Three-photon Rabi model with a Stark term and a Kerr term: which of two sectors lies lower

A doublet (σz = ±1, σ₊ = σ₋† = |↑⟩⟨↓|) couples to an untruncated oscillator a. In units of a's quantum,
H = a†a + σz + 0.5σz a†a + 0.25a†²a² + 0.2(a³ + a†³)(σ₊ + σ₋).
E₁ is the lowest energy among the states that H connects to |0,↓⟩ (no quanta), and E₂ the same for |1,↓⟩. Enclose E₂ − E₁.

Bounds are rounded outwards (lower ones down, upper ones up), and pivots are rounded down. Gaps come from the printed numbers.

First sector. a³σ₊ annihilates |0,↓⟩, and a†³σ₊ and a†³σ₋ alternately generate |0,↓⟩, |3,↑⟩, |6,↓⟩, |9,↑⟩, |12,↓⟩, …. In this chain d(n) = ⟨n|H|n⟩ and β(n) = ⟨n−1|H|n⟩², counting sites from 0.
|6j,↓⟩: d(2j) = 6j − 1 − 0.5(6j) + 0.25(6j)(6j−1) = 9j² + 1.5j − 1, β(2j) = 0.04(6j)(6j−1)(6j−2).
|6j+3,↑⟩: d(2j+1) = (6j+3) + 1 + 0.5(6j+3) + 0.25(6j+3)(6j+2) = 9j² + 16.5j + 7, β(2j+1) = 0.04(6j+3)(6j+2)(6j+1).
Thus d = −1, 7, 9.5, 32.5, 38, 76, 84.5, 137.5, … and β = 0, 0.24, 4.8, 20.16, 52.8, 109.2, 195.84, 319.2, ….

Second sector. a³σ₊ annihilates |1,↓⟩, and a†³σ₊ and a†³σ₋ alternately generate |1,↓⟩, |4,↑⟩, |7,↓⟩, |10,↑⟩, |13,↓⟩, ….
|6j+1,↓⟩: d(2j) = (6j+1) − 1 − 0.5(6j+1) + 0.25(6j+1)(6j) = 9j² + 4.5j − 0.5, β(2j) = 0.04(6j+1)(6j)(6j−1).
|6j+4,↑⟩: d(2j+1) = (6j+4) + 1 + 0.5(6j+4) + 0.25(6j+4)(6j+3) = 9j² + 19.5j + 10, β(2j+1) = 0.04(6j+4)(6j+3)(6j+2).
Thus d = −0.5, 10, 13, 38.5, 44.5, 85, 94, 149.5, … and β = 0, 0.96, 8.4, 28.8, 68.64, 134.4, 232.56, 369.6, ….

In the first sector, ψ = (50, −3, 1) has Σψ² = 2510 and Σdψ² = −2500 + 63 + 9.5 = −2427.5, and the links subtract 2(150√0.24 + 3√4.8) ≥ 160.1, so ⟨H⟩ ≤ (−2427.5 − 160.1)/2510 ≤ −1.03. For any weight q > 0, a link can lower the energy by at most qψ(n)² + (β/q)ψ(n−1)², by a completed square. So H ≥ diag R, with R(n) = d(n) − q(n) − β(n+1)/q(n+1) and q(0) = 0. In the second sector, q(2j) = 0.25(6j+1)(6j) and q(2j+1) = 0.25(6j+4)(6j+3) give
R(2j) = 9j² + 4.5j − 0.5 − 0.25(6j+1)(6j) − 0.16(6j+2) = 2.04j − 0.82,
R(2j+1) = 9j² + 19.5j + 10 − 0.25(6j+4)(6j+3) − 0.16(6j+5) = 8.04j + 6.2.
Beyond site 3, R(n) ≥ R(4) = 3.26 ≥ x = −0.598, so there the pivots of H − x, eliminated inwards by p(n) = d(n) − x − β(n+1)/p(n+1), are at least q(n). From q(4) = 39, rounding down:
p(3): 39.098 − 68.64/39 → 37.338
p(2): 13.598 − 28.8/37.338 → 12.826
p(1): 10.598 − 8.4/12.826 → 9.943
p(0): 0.098 − 0.96/9.943 → 0.001
All are positive, so E₂ ≥ −0.598 > −1.03 ≥ E₁.

Conversely, for E₂, ψ = (50, −5, 1) has Σψ² = 2526 and Σdψ² = −1250 + 250 + 13 = −987, and the links subtract 2(250√0.96 + 5√8.4) ≥ 518.8, so ⟨H⟩ ≤ (−987 − 518.8)/2526 ≤ −0.596. For E₁, q(2j) = 0.25(6j)(6j−1) and q(2j+1) = 0.25(6j+3)(6j+2) give
R(2j) = 9j² + 1.5j − 1 − 0.25(6j)(6j−1) − 0.16(6j+1) = 2.04j − 1.16,
R(2j+1) = 9j² + 16.5j + 7 − 0.25(6j+3)(6j+2) − 0.16(6j+4) = 8.04j + 4.86.
Beyond site 3, R(n) ≥ R(4) = 2.92 ≥ x = −1.033, and from q(4) = 33:
p(3): 33.533 − 52.8/33 → 31.933
p(2): 10.533 − 20.16/31.933 → 9.901
p(1): 8.033 − 4.8/9.901 → 7.548
p(0): 0.033 − 0.24/7.548 → 0.001
Hence 0.432 ≤ E₂ − E₁ ≤ −0.596 + 1.033 = 0.437.

With more digits, and the two gaps' sum relative to the splitting of about 0.435:
last site kept | E₁ | E₂ | both gaps/splitting | decided | time
1 | [−1.0325, −1.0298] | [−0.5980, −0.5906] | 0.023 | yes | 9 ms
2 | [−1.03191, −1.03167] | [−0.59683, −0.59620] | 0.0020 | yes | 9 ms
3 | [−1.0318009, −1.0317946] | [−0.596564, −0.596546] | 5.6e-5 | yes | 9 ms
So 0.435230 ≤ E₂ − E₁ ≤ 0.435255 from the last row, against 0.5 without the coupling. The last row's upper states have ⟨a†a⟩ ≈ 0.0138 and ⟨σz⟩ ≈ −0.992, against ⟨a†a⟩ ≈ 1.03 and ⟨σz⟩ ≈ −0.981 (uncertified).

With the couplings scaled by λ:
λ | E₂ − E₁
0.25 | [0.496, 0.497]
0.5 | [0.484, 0.485]
0.75 | [0.464, 0.465]
1 | [0.435, 0.436]
1.25 | [0.395, 0.396]
1.5 | [0.342, 0.343]
2 | [0.175, 0.176]